Two-sided bounds for a Dirac particle in a charge screened by an exponential cloud

In the continuum in three dimensions (ħ = c = 1, unit mass), the radial Dirac equations are G′ + κG/r = (1 + E − V)F and F′ − κF/r = (1 − E + V)G, with V = −0.95(1/r + 0.01)e^(−0.02r). The less singular solution is taken at r = 0. Bound the lowest level above −1 for κ = −3 (3d5/2), κ = 2 (3d3/2) and κ = −4 (4f7/2). Errors are relative to the binding energy 1 − E.

Bounds are rounded outwards (lower ones down, upper ones up). Errors come from the printed numbers.

Eliminating F shows that Q = ∫[(G′ + κG/r)²/(1 + E − V) + (1 − E + V)G²] dr vanishes on an eigenfunction. Its denominator is positive for E > −1, as V ≤ 0. Completing the square with any guess y(r) for −F/G gives Q ≥ ∫(1 + y²)(L − E)G² dr, where L = V + (1 − y² + y′ − 2κy/r)/(1 + y²). So E ≥ inf L. Since Q falls as E rises, any G with Q < 0 at a trial energy under 1 puts a level below it (Talman's minimax). Averages are taken in G². From a simple start, and with coefficients from convex optimization, each step adds the term that does best and can be rounded and proved in interval arithmetic, with near ties going to the shorter formula. A few of the others, picked by rank, are compared with it, using unrounded and uncertified optima. The tables give L at a few radii, the lower bound's error, and the time to round and prove it. Errors are measured from the middle of a validated node count's interval.

Take κ = −3 (3d5/2). As V ≥ −0.95/r, E ≥ √(1 − (0.95/3)²) ≥ 0.9485 (23%).
1. With y = 0.163, L = V + (0.973431 + 0.978/r)/1.026569 ≥ 0.9482, tightest at r = ∞.
2. Adding r/(50 + r) removes 98% of the error. That gain would be 99.5% as large with e^(−0.02r) and 66% with r/√(0.25 + r²). With y = 0.165 − 0.0181r/(50 + r), y′ + 6y/r = 0.99/r − 0.0362(175 + 3r)/(50 + r)² and L ≥ 0.95773, tightest at r ≈ 8.5 and ∞.
3. Adding r e^(−0.02r) removes 99.7% of the error. That gain would be 95% as large with r/√(400 + r²) and 37% with r/(5 + r). With y = 0.162547 − 0.0161r/(50 + r) + 0.00030052r e^(−0.02r), y′ + 6y/r = 0.975282/r − 0.0322(175 + 3r)/(50 + r)² + 0.0000060104(350 − r)e^(−0.02r) and L ≥ 0.95796496, tightest at r ≈ 6.3 and 14.
A node count gives 0.957965708 < E < 0.957965710.
step | L(3) | L(6.5) | L(10) | L(15) | L(20) | error | time
1 | 0.9586 | 0.9581 | 0.9579 | 0.9578 | 0.9577 | 23% | 20 ms
2 | 0.95951 | 0.95783 | 0.95777 | 0.95812 | 0.95855 | 0.56% | 90 ms
3 | 0.95797395 | 0.95796497 | 0.95796531 | 0.95796504 | 0.95796902 | 0.0018% | 0.3 s
G = r³ e^(−0.33r) has ⟨V⟩ ≈ −0.09507126 and ⟨0.33²/(1.957998 − V)⟩ ≈ 0.05306875, whose sum is below −0.042002, so E ≤ 0.957998 (0.077%). G = r^2.84 e^(−0.316r) has ⟨V⟩ ≈ −0.09627535349 and ⟨(0.16/r + 0.316)²/(1.9579658 − V)⟩ ≈ 0.05424115072, whose sum is below −0.0420342, so E ≤ 0.9579658 (0.00022%). The Schrödinger equation gives about 0.95928, rest mass included, which these bounds exclude even without the node count.

Take κ = 2 (3d3/2).
1. With y = −0.253, L = V + (0.935991 + 1.012/r)/1.064009 ≥ 0.8796, tightest at r = ∞.
2. Adding r/(1 + r) removes 95% of the error. That gain would be 99.9% as large with r/√(25 + r²). With y = −2.35 + 2.507r/(1 + r), y′ − 4y/r = 9.4/r − 2.507(3 + 4r)/(1 + r)² and L ≥ 0.9513, tightest at r ≈ 6.4.
3. Adding 1/(5 + r) removes 91% of the error. That gain would be 96% as large with r/(20 + r). With y = −3.1 + 3.252r/(1 + r) + 1.082/(5 + r), y′ − 4y/r = 12.4/r − 3.252(3 + 4r)/(1 + r)² − 5.41(4 + r)/(r(5 + r)²) and L ≥ 0.95465, tightest at r ≈ 3.5 and 9.1.
A node count gives 0.95499270 < E < 0.95499271.
step | L(3) | L(5.7) | L(9.2) | L(14) | L(20) | error | time
1 | 0.8896 | 0.8894 | 0.8893 | 0.8892 | 0.8890 | 168% | 20 ms
2 | 0.9727 | 0.9516 | 0.9528 | 0.9554 | 0.9571 | 8.2% | 0.1 s
3 | 0.95490 | 0.95486 | 0.95466 | 0.95511 | 0.95609 | 0.76% | 0.5 s
G = r³ e^(−0.36r) has ⟨V⟩ ≈ −0.1045605 and ⟨(5/r − 0.36)²/(1.95524 − V)⟩ ≈ 0.0597909, whose sum is below −0.04476, so E ≤ 0.95524 (0.55%). G = r^2.57 e^(−0.312r) has ⟨V⟩ ≈ −0.105893506 and ⟨(4.57/r − 0.312)²/(1.9549997 − V)⟩ ≈ 0.060893129, whose sum is below −0.0450003, so E ≤ 0.9549997 (0.016%).

Take κ = −4 (4f7/2). As V ≥ −0.95/r, E ≥ √(1 − (0.95/4)²) ≥ 0.9713 (49%).
1. With y = 0.121, L = V + (0.985359 + 0.968/r)/1.014641 ≥ 0.9711, tightest at r = ∞.
2. Adding 1/(50 + r) removes 97% of the error. That gain would be 99% as large with e^(−0.02r). With y = 0.099 + 1.4/(50 + r), y′ + 8y/r = 0.792/r + 1.4(400 + 7r)/(r(50 + r)²) and L ≥ 0.98042, tightest at r ≈ 16.
3. Adding r e^(−0.02r) removes 98% of the error. That gain would be 99% as large with r/(2500 + r²). With y = 0.0987 + 1.0906/(50 + r) + 0.000399r e^(−0.02r), y′ + 8y/r = 0.7896/r + 1.0906(400 + 7r)/(r(50 + r)²) + 0.00000798(450 − r)e^(−0.02r) and L ≥ 0.9806884, tightest at r ≈ 6.0 and 19.
A node count gives 0.980692961 < E < 0.980692963.
step | L(7) | L(12) | L(18) | L(25) | L(40) | error | time
1 | 0.9812 | 0.9809 | 0.9807 | 0.9805 | 0.9801 | 50% | 20 ms
2 | 0.98235 | 0.98063 | 0.98045 | 0.98077 | 0.98160 | 1.4% | 80 ms
3 | 0.9806889 | 0.9806907 | 0.9806886 | 0.9806940 | 0.9807756 | 0.024% | 0.2 s
G = r⁴ e^(−0.24r) has ⟨V⟩ ≈ −0.047698279 and ⟨0.24²/(1.9807017 − V)⟩ ≈ 0.028399885, whose sum is below −0.0192983, so E ≤ 0.9807017 (0.045%). G = r^3.87 e^(−0.235r) has ⟨V⟩ ≈ −0.0483830804 and ⟨(0.13/r + 0.235)²/(1.9806931 − V)⟩ ≈ 0.0290761257, whose sum is below −0.0193069, so E ≤ 0.9806931 (0.00071%).

Without the node counts, the best bounds above put E(2) − E(−3) between −0.00332 and −0.00296, which fixes the sign of this spin–orbit splitting, and E(−4) − E(2) between 0.02568 and 0.02605.